Two proposed lower bounds for BeLi⁶⁺ at R = 0.28

In atomic units and in the continuum, h = −∇²/2 − 4/r₁ − 3/r₂, with the centres fixed 0.28 apart. E is its lowest level.
Test these claims.
(a) The first atom has at least −8, and by Newton's theorem its cloud feels at most 3/0.28 from the other centre, so E ≥ −8 − 3/0.28.
(b) Each centre binds the electron by at most its own 1s energy, so E ≥ −8 − 9/2.

Final and intermediate bounds are rounded outwards (lower ones down, upper ones up) unless marked otherwise, with their coefficients and those of P rounded in the safe direction. The gap comes from the printed bounds.

1. A bound that holds. Put ξ = (r₁ + r₂)/0.28, η = (r₂ − r₁)/0.28, x = (1 − η)/2 and ψ = (ξ + c)^σ·e^(βη − pξ)P(x), with σ = 1.96/(2p) − 1. Then hψ/ψ + 2p²/0.28² = (GP/P − f)/(2r₁r₂), where y = 1/(ξ + c),
f = σ[2pc + σ + 1 − 2(p(c² − 1) + cσ)y + (σ − 1)(c² − 1)y²] and GP = x(1 − x)(4(p² − β²)P + 4βP′ − P″) + (1 − 2x)((2β − 0.28)P − P′).
By Barta's inequality, P > 0 and GP ≥ P·max f prove that h is at least −2p²/R², with R the distance between the centres. P comes from the power series, and a polynomial is nonnegative on [0, 1] if its coefficients' running sums are.
At p = 0.843, σ = 1.96/1.686 − 1 ≈ 0.16251, and c = 0.926 gives f ≤ 0.4427 − 0.0098y + 0.0194y² ≤ 0.4429 for 0 < y ≤ 1/1.926.
With β = 0.2, P = 1 − 0.323x + 0.41x² − 0.026x³ + 0.053x⁴ has GP − 0.4429P = 0.0001 + 0.0024927x + 0.004456492x² − 0.002061732x³ + 0.111514444x⁴ + 0.029605084x⁵ − 0.142177588x⁶, with running sums 0.0001, 0.0025927, 0.007049192, 0.00498746, 0.116501904, 0.146106988, 0.0039294.
So E ≥ −2·0.843²/0.28² ≥ −18.129.

2. A trial state. Take e^(−0.8ξ)Y with Y = 1 + 0.16η + 0.1η². The volume element is (ξ² − η²)dξ dη. So for charges Z₁ and Z₂ and a decay rate w in ξ, ⟨h⟩ = 2⟨w²(ξ² − 1) + (1 − η²)Y′²/Y² − R(Z₁ + Z₂)ξ − R(Z₁ − Z₂)η⟩/(R²⟨ξ² − η²⟩), with separate averages over ξ and η. The weight e^(−1.6ξ) on ξ > 1 gives ⟨ξ⟩ = 13/8 and ⟨ξ²⟩ = 97/32. Also
Y² = 1 + 0.32η + 0.2256η² + 0.032η³ + 0.01η⁴ and (1 − η²)Y′² = 0.0256 + 0.064η + 0.0144η² − 0.064η³ − 0.04η⁴.
The weight Y² has mean 1.0772 on |η| < 1, and gives ⟨η⟩ = 848/8079, ⟨η²⟩ ≈ 0.352657 and ⟨(1 − η²)Y′²/Y²⟩ = 56/2693. So
⟨h⟩ ≈ 2(0.8²·2.03125 + 0.0207947 − 1.96·1.625 − 0.28·0.104963)/(0.28²(3.03125 − 0.352657)), and ⟨h⟩ ≤ −18.034.

3. The claims.
(a) comes to −18.714 (rounded up). That's true, as E ≥ −18.129, but the argument fails. Newton's theorem needs a spherical cloud, and the electron can move towards the other centre.
(b) comes to −12.5, and is false: the trial state lies at least 5.534 below it. Each 1s energy uses the whole kinetic energy, and h has it only once.

Result: −18.129 ≤ E ≤ −18.034. The gap is 0.53% of the trial state's total binding, 18.034.